Two electrons around a nucleus of mass 1, antisymmetric: for which nuclear charges is there provably no bound state?

Electrons 1 and 2 move around a nucleus of mass 1, particle 3, whose charge Z > 0 need not be whole. Masses are in units of the electron's. The distances of 1 and 2 from the nucleus are a and b, and from each other u. ∇ acts on the coordinates of all three, and the centre of mass is at rest. E is the bottom of the spectrum for states with orbital angular momentum 0 whose spatial wave function is antisymmetric in 1 and 2. In units of 1/Z bohr and Z² hartree, with λ = 1/Z,
  H = −∇²/2 + V, with V = −1/a − 1/b + λ/u.
With electron 2 in its lowest orbital and electron 1 far away, the energy is E₀ = −1/4, so E ≤ E₀. The task is to prove that E = E₀, so that nothing lies below this threshold, for as small a λ as possible, and without a basis set. For λ < 1 the far particle feels a net Coulomb attraction, which always binds it, so no proof can pass λ = 1. Variational calculations at six values of λ > 1 find no bound state (computed).

The configurations are |a − b| ≤ u ≤ a + b. The cosines of the triangle's angles at 1, 2 and 3 are c₁ = (a² + u² − b²)/(2au), c₂ = (b² + u² − a²)/(2bu) and c = (a² + b² − u²)/(2ab). If E < E₀, the lowest state is unique and has no nodes beyond those that its symmetry forces, so it is χ times a function of a, b and u that is symmetric in a and b, where χ = a² − b². As ∇²χ = 0, ∇²(χf) = χΔf, where Δf = ∇²f + 2∇χ·∇f/χ. Then
  |∇a|² = 2, |∇b|² = 2, |∇u|² = 2, ∇a·∇b = c, ∇a·∇u = c₁, ∇b·∇u = c₂, Δa = 4/a + 4(2a − bc)/(a² − b²), Δb = 4/b + 4(ac − 2b)/(a² − b²), Δu = 8/u.

The local energy of φ = χ exp(−S₀ − S) is
  W = Hφ/φ = V + Δ(S₀ + S)/2 − |∇(S₀ + S)|²/2.
For any state ψ of this form, integration by parts gives ⟨ψ|H − W|ψ⟩ = ∫|∇ψ − ψ∇φ/φ|²/2 ≥ 0, so E ≥ inf W (Barta's inequality), and φ need not be normalizable. Here S must be finite inside the region. It may have cusps, but no kink across a surface, which would add a delta function to W. There is nothing to spare far away, so as a → ∞, φ must decay in b exactly as the orbital does, as exp(−b/2). So fix S₀ = ab/(2(a + b)), which does that for either electron, and allow only terms in S that do not disturb it. Write
  u(W − E₀) = M + λ,
where M does not depend on λ. Then E = E₀ whenever λ ≥ −inf M. M is concave in the coefficients of S, so optimizing them is a convex problem with one constraint for each configuration, and only a few constraints are active. Adding a multiple of f to S changes M at the rate u(Δf/2 − ∇(S₀ + S)·∇f). It can raise the best bound by at most its coefficient times the sum of these rates, weighted by the active constraints' Lagrange multipliers. Limits are for ε → 0⁺. Where M diverges, the constraint is that its leading coefficient is not negative, and the rates are those of that coefficient. The rates use the printed coefficients. Multipliers and optimized values are only computed. The multipliers add up to 1, apart from those where M diverges, and negligible ones are left out. “Proved” means that M ≥ the bound, with its denominators cleared, was verified rigorously for all configurations by Bernstein subdivision. Proved bounds on M are rounded down, and the final limit on Z is rounded to the safe side.

With S = 0,
  M = −u/a − u/b + u/4 + u(3a² − 4ab + 3b² − u²)/(2ab(a + b)) − u(2a⁴ + a³b + ab³ − abu² + 2b⁴)/(8(a + b)⁴).
Start with S = α ln(10 + a + b).
With α = 2.8, M ≥ −2.5 is proved, which covers λ ≥ 2.5.
At the optimum, the active constraints are:
  (1) a = 1.5, b = 1.5, u = 3 (in line on opposite sides of 3): M = −3α²/169 + 469α/676 − 275/64, multiplier 0.54
  (2) a = 1/ε + 2.4, b = 2.4, u = 1/ε (particle 1 far away, in line on the same side of 3): M → −2α/3 − 3/5, multiplier 0.46

Each new term comes from a scan of simple ones, whose constants, like that in the starting S, are sized from a computed bound state of a related system. Every candidate in turn is added, with all the coefficients roughly optimized, and one is picked by how much it narrows the gap to λ = 1, with a penalty for a long Δf. The other candidates shown are sampled afterwards, favouring those that gain, but leaving out any that beat it or nearly tie. Pairs of the candidates shown are tried too, though some may be skipped. A pair is kept only if it looks clearly better than those tried that include the term picked and have no tiny coefficient. The search also tries dropping a term that it added earlier, or changing any constant in it. These tries are reported only when they are adopted.

Round 1. About 60 candidates are tried for a term βf, including these:
  f = ln(5 + a + b), Δf = 4/(a(5 + a + b)) + 4/(b(5 + a + b)) + 4(2a − bc)/((5 + a + b)(a² − b²)) + 4(ac − 2b)/((5 + a + b)(a² − b²)) − 2(2 + c)/(5 + a + b)².
  f = (a − b)²/((50 + a + b)(50 + u)).
  f = ln(10 + a + b + u), Δf = 4/(a(10 + a + b + u)) + 4/(b(10 + a + b + u)) + 8/(u(10 + a + b + u)) + 4(2a − bc)/((10 + a + b + u)(a² − b²)) + 4(ac − 2b)/((10 + a + b + u)(a² − b²)) − 2(3 + c + c₁ + c₂)/(10 + a + b + u)².
  f = ln(500 + (a − b)²).
  f = ln(30 + a + b + u), Δf = 4/(a(30 + a + b + u)) + 4/(b(30 + a + b + u)) + 8/(u(30 + a + b + u)) + 4(2a − bc)/((30 + a + b + u)(a² − b²)) + 4(ac − 2b)/((30 + a + b + u)(a² − b²)) − 2(3 + c + c₁ + c₂)/(30 + a + b + u)².
With all the coefficients optimized again:
  f | rates at (1), (2) | weighted sum | best β | bound
  ln(5 + a + b) | 0.95, −0.67 | 0.20 | 6.7 | −2.00
  (a − b)²/((50 + a + b)(50 + u)) | 0.019, −0.5 | −0.22 | −0.46 | −2.44
  ln(10 + a + b + u) | 0.57, −0.083 | 0.27 | 1.8 | −2.22
  ln(500 + (a − b)²) | 0.11, −0.67 | −0.25 | −0.50 | −2.41
  ln(30 + a + b + u) | 0.27, −0.083 | 0.11 | 3.1 | −2.25
Keep ln(5 + a + b), so that S = α ln(10 + a + b) + β ln(5 + a + b).
With β = 7 and α = −5, M ≥ −2.01 is proved, which covers λ ≥ 2.01.
At the optimum, the active constraints are:
  (1) a = 1/ε + 2, b = 2, u = 1/ε + 2.02 (particle 1 far away, 91° apart as seen from 3): M → 0.005α + 0.005β − 2.01, multiplier 0.992
  (2) a = 1/ε + 2, b = 2, u = 1/ε (particle 1 far away, in line on the same side of 3): M → −α/2 − β/2 − 1, multiplier 0.008

Round 2. About 55 candidates are tried for a term γf, including these:
  f = ab/((50 + a + b)(a + b)), Δf = (15000a² − 20000ab + 15000b² − 5000u² + 550a³ − 650a²b − 650ab² − 150au² + 550b³ − 150bu² + 5a⁴ − 4a³b − 14a²b² − a²u² − 4ab³ − 4abu² + 5b⁴ − b²u²)/(ab(50 + a + b)³(a + b)).
  f = u/(5 + a + b), Δf = 8/(u(5 + a + b)) − 2(c₁ + c₂)/(5 + a + b)² − 4u/(a(5 + a + b)²) − 4u/(b(5 + a + b)²) − 4u(2a − bc)/((5 + a + b)²(a² − b²)) − 4u(ac − 2b)/((5 + a + b)²(a² − b²)) + 4u(2 + c)/(5 + a + b)³.
  f = ab/(50 + a + b)³.
  f = a²b²/(a + b)³, Δf = 2(7a⁴ − a³b − 10a²b² − a²u² − ab³ − 5abu² + 7b⁴ − b²u²)/(a + b)⁵.
With all the coefficients optimized again:
  f | rates at (1), (2) | weighted sum | best γ | bound
  ab/((50 + a + b)(a + b)) | 0, 0 | 0 | no gain (meaning under about 1% of what is left to gain)
  u/(5 + a + b) | −0.01, 1 | −0.0019 | no gain
  ab/(50 + a + b)³ | 0, 0 | 0 | no gain
  a²b²/(a + b)³ | 2, 2 | 2 | 0.083 | −1.87
Keep a²b²/(a + b)³, so that S = α ln(10 + a + b) + β ln(5 + a + b) + γa²b²/(a + b)³.
With γ = 0.09, β = 9 and α = −7, M ≥ −1.9 is proved, which covers λ ≥ 1.9.
At the optimum, the active constraints are:
  (1) a = 4.45, b = 3.85, u = 8.3 (in line on opposite sides of 3): multiplier 0.38
  (2) a = 56.04, b = 2.24, u = 53.8 (in line on the same side of 3): multiplier 0.34
  (3) a = 1/ε + 2.15, b = 2.15, u = 1/ε + 4.3 (particle 1 far away, in line on opposite sides of 3): M → 37α/86 + 37β/86 + 1.7γ − 2.85, multiplier 0.28

Round 3. About 50 candidates are tried for a term δf, including these:
  f = ab/(5 + a + b)².
  f = abu/(5 + a + b)³.
  f = 1/(10 + a + b + u), Δf = −4/(a(10 + a + b + u)²) − 4/(b(10 + a + b + u)²) − 8/(u(10 + a + b + u)²) − 4(2a − bc)/((10 + a + b + u)²(a² − b²)) − 4(ac − 2b)/((10 + a + b + u)²(a² − b²)) + 4(3 + c + c₁ + c₂)/(10 + a + b + u)³.
  f = ab/(5 + a + b)³.
  f = ln(50 + u), Δf = 8/(u(50 + u)) − 2/(50 + u)².
With all the coefficients optimized again:
  f | rates at (1), (2), (3) | weighted sum | best δ | bound
  ab/(5 + a + b)² | −0.19, −0.13, −0.070 | −0.14 | −1.3 | −1.75
  abu/(5 + a + b)³ | −0.16, −0.12, −0.070 | −0.12 | −1.2 | −1.78
  1/(10 + a + b + u) | 0.0036, 0.00049, 0 | 0.0015 | 42 | −1.84
  ab/(5 + a + b)³ | −0.016, −0.0023, 0 | −0.0069 | −100 | −1.67
  ln(50 + u) | −0.055, 0.28, −0.5 | −0.066 | −0.58 | −1.85
Keep ab/(5 + a + b)³, so that S = α ln(10 + a + b) + β ln(5 + a + b) + γa²b²/(a + b)³ + δab/(5 + a + b)³.
With δ = −100, γ = 0.3, β = 13 and α = −11, M ≥ −1.69 is proved, which covers λ ≥ 1.69.
At the optimum, the active constraints are:
  (1) a = 1/ε + 3, b = 3, u = 1/ε + 5.5 (particle 1 far away, 146° apart as seen from 3): M → α/12 + β/12 − 11/6, multiplier 0.86
  (2) a = 1/ε + 2.97, b = 2.97, u = 1/ε + 1.98 (particle 1 far away, 71° apart as seen from 3): M → −293α/594 − 293β/594 + 3γ/50 − 209/300, multiplier 0.14

Round 4. About 50 candidates are tried for a term ηf, including these:
  f = ln(100 + a + b + u), Δf = 4/(a(100 + a + b + u)) + 4/(b(100 + a + b + u)) + 8/(u(100 + a + b + u)) + 4(2a − bc)/((100 + a + b + u)(a² − b²)) + 4(ac − 2b)/((100 + a + b + u)(a² − b²)) − 2(3 + c + c₁ + c₂)/(100 + a + b + u)².
  f = u/(20 + a + b), Δf = 8/(u(20 + a + b)) − 2(c₁ + c₂)/(20 + a + b)² − 4u/(a(20 + a + b)²) − 4u/(b(20 + a + b)²) − 4u(2a − bc)/((20 + a + b)²(a² − b²)) − 4u(ac − 2b)/((20 + a + b)²(a² − b²)) + 4u(2 + c)/(20 + a + b)³.
  f = 1/(100 + a + b + u), Δf = −4/(a(100 + a + b + u)²) − 4/(b(100 + a + b + u)²) − 8/(u(100 + a + b + u)²) − 4(2a − bc)/((100 + a + b + u)²(a² − b²)) − 4(ac − 2b)/((100 + a + b + u)²(a² − b²)) + 4(3 + c + c₁ + c₂)/(100 + a + b + u)³.
  f = ln(50 + u).
  f = u/(20 + a + b)², Δf = 8/(u(20 + a + b)²) − 4(c₁ + c₂)/(20 + a + b)³ − 8u/(a(20 + a + b)³) − 8u/(b(20 + a + b)³) − 8u(2a − bc)/((20 + a + b)³(a² − b²)) − 8u(ac − 2b)/((20 + a + b)³(a² − b²)) + 12u(2 + c)/(20 + a + b)⁴.
  f = ab/(50 + a + b)³.
  f = ab(a² + b² − u²)/(a + b)³, Δf = 2(4a⁶ − 7a⁵b − 4a⁴b² − 4a⁴u² + 2a³b³ + 4a³bu² − 4a²b⁴ + 16a²b²u² − 7ab⁵ + 4ab³u² + 3abu⁴ + 4b⁶ − 4b⁴u²)/(ab(a + b)⁵).
With all the coefficients optimized again:
  f | rates at (1), (2) | weighted sum | best η | bound
  ln(100 + a + b + u) | −0.17, −0.16 | −0.17 | −2.4 | −1.36
  u/(20 + a + b) | −0.5, 0.66 | −0.34 | −0.97 | −1.36
  1/(100 + a + b + u) | 0, 0 | 0 | no gain
  ln(50 + u) | −0.42, 0.17 | −0.34 | −1.2 | −1.34
  u/(20 + a + b)² | 0, 0 | 0 | no gain
  ab/(50 + a + b)³ | 0, 0 | 0 | no gain
  ab(a² + b² − u²)/(a + b)³ | 3.3, −1.3 | 2.7 | 0.038 | −1.60
Keep ln(50 + u), so that S = α ln(10 + a + b) + β ln(5 + a + b) + γa²b²/(a + b)³ + δab/(5 + a + b)³ + η ln(50 + u).
With η = −1.2, δ = −80, γ = 0.39, β = 12 and α = −11.2, M ≥ −1.35 is proved, which covers λ ≥ 1.35.
At the optimum, the active constraints are:
  (1) a = 26.2, b = 2.2, u = 24 (in line on the same side of 3): multiplier 0.52
  (2) a = 133.49, b = 2.49, u = 135.98 (in line on opposite sides of 3): multiplier 0.26
  (3) a = 5.521, b = 5.521, u = 11 (170° apart as seen from 3): multiplier 0.22
  (4) a = 12.7 + ε, b = ε, u = 12.7 (particle 2 at 3, in line on the same side of 3): the coefficient of 1/ε in M, multiplier 0.087

Round 5. About 50 candidates are tried for a term ζf, including these:
  f = ln(20 + u), Δf = 8/(u(20 + u)) − 2/(20 + u)².
  f = (a − b)²/(50 + u)².
  f = ab/(50 + a + b)³.
  f = abu/(5 + a + b)³.
  f = (a − b)²/((50 + a + b)(50 + u)).
  f = (a − b)²/(20 + u)².
With all the coefficients optimized again:
  f | rates at (1), (2), (3), (4) | weighted sum | best ζ | bound
  ln(20 + u) | 0.32, −0.41, −0.13, 0 | 0.031 | 0.86 | −1.32
  (a − b)²/(50 + u)² | −0.10, 1.1, 0.053, −0.16 | 0.23 | 0.18 | −1.31
  ab/(50 + a + b)³ | −0.00022, −0.00063, −0.00018, 0.0013 | −0.00020 | −78 | −1.33
  abu/(5 + a + b)³ | −0.082, −0.21, −0.16, 0.74 | −0.068 | −1.5 | −1.29
  (a − b)²/((50 + a + b)(50 + u)) | −0.058, 0.84, 0.053, −0.18 | 0.18 | 0.34 | −1.30
  (a − b)²/(20 + u)² | −0.39, 1.7, 0.20, −0.60 | 0.23 | 0.32 | −1.30
Keep abu/(5 + a + b)³, so that S = α ln(10 + a + b) + β ln(5 + a + b) + γa²b²/(a + b)³ + δab/(5 + a + b)³ + η ln(50 + u) + ζabu/(5 + a + b)³.
With ζ = −1.5, η = 0, δ = −65, γ = 0.38, β = 9 and α = −7.1, M ≥ −1.31 is proved, which covers λ ≥ 1.31.
At the optimum, the active constraints are:
  (1) a = 32.96, b = 2.46, u = 30.5 (in line on the same side of 3): multiplier 0.54
  (2) a = 5.2, b = 5.2, u = 10.4 (in line on opposite sides of 3): multiplier 0.27
  (3) a = 1/ε + 1.815, b = 1.815, u = 1/ε + 3.63 (particle 1 far away, in line on opposite sides of 3): M → 437α/726 + 437β/726 + 2.37γ + 37ζ/363 − 0.5η − 3.185, multiplier 0.19
  (4) a = 15.4 + ε, b = ε, u = 15.4 (particle 2 at 3, in line on the same side of 3): the coefficient of 1/ε in M, multiplier 0.1

Round 6. The term ln(50 + u) now adds little, as the others alone can reach −1.290.
Drop it, so that S = α ln(10 + a + b) + β ln(5 + a + b) + γa²b²/(a + b)³ + δab/(5 + a + b)³ + ζabu/(5 + a + b)³.
With ζ = −1.5, δ = −65, γ = 0.38, β = 9 and α = −7.1, M ≥ −1.31 is proved, which covers λ ≥ 1.31.
At the optimum, the active constraints are:
  (1) a = 32.96, b = 2.46, u = 30.5 (in line on the same side of 3): multiplier 0.54
  (2) a = 5.2, b = 5.2, u = 10.4 (in line on opposite sides of 3): multiplier 0.27
  (3) a = 1/ε + 1.815, b = 1.815, u = 1/ε + 3.63 (particle 1 far away, in line on opposite sides of 3): M → 437α/726 + 437β/726 + 2.37γ + 37ζ/363 − 3.185, multiplier 0.19
  (4) a = 15.4 + ε, b = ε, u = 15.4 (particle 2 at 3, in line on the same side of 3): the coefficient of 1/ε in M, multiplier 0.1

Round 7. About 50 candidates are tried for a term ηf, including these:
  f = (a − b)²/(5 + u)².
  f = ln(300 + a² + b²), Δf = 4(3000 + 7a² + 7b² + u²)/(300 + a² + b²)².
  f = ab/(50 + a + b)³.
  f = (a − b)²/(20 + u)².
  f = ab(a² + b² − u²)/(20 + a + b)³.
With all the coefficients optimized again:
  f | rates at (1), (2), (3), (4) | weighted sum | best η | bound
  (a − b)²/(5 + u)² | −1.1, 0.79, 1.8, −2.3 | −0.27 | −0.12 | −1.270
  ln(300 + a² + b²) | −0.67, 0.35, 1, 0 | −0.077 | −0.30 | −1.273
  ab/(50 + a + b)³ | −0.00040, −0.00017, 0, 0.0017 | −0.000092 | no gain
  (a − b)²/(20 + u)² | −0.44, 0.20, 1.8, −0.76 | 0.082 | no gain
  ab(a² + b² − u²)/(20 + a + b)³ | −0.50, 0.24, −0.74, 0 | −0.35 | −0.024 | −1.285
Keep (a − b)²/(5 + u)², so that S = α ln(10 + a + b) + β ln(5 + a + b) + γa²b²/(a + b)³ + δab/(5 + a + b)³ + ζabu/(5 + a + b)³ + η(a − b)²/(5 + u)².
With η = −0.1, ζ = −2.1, δ = −62, γ = 0.364, β = 7.3 and α = −4.9, M ≥ −1.28 is proved, which covers λ ≥ 1.28.

In all, S = −4.9 ln(10 + a + b) + 7.3 ln(5 + a + b) + 0.364a²b²/(a + b)³ − 62ab/(5 + a + b)³ − 2.1abu/(5 + a + b)³ − 0.1(a − b)²/(5 + u)²
proves that no such state lies below the threshold if Z ≤ 0.781.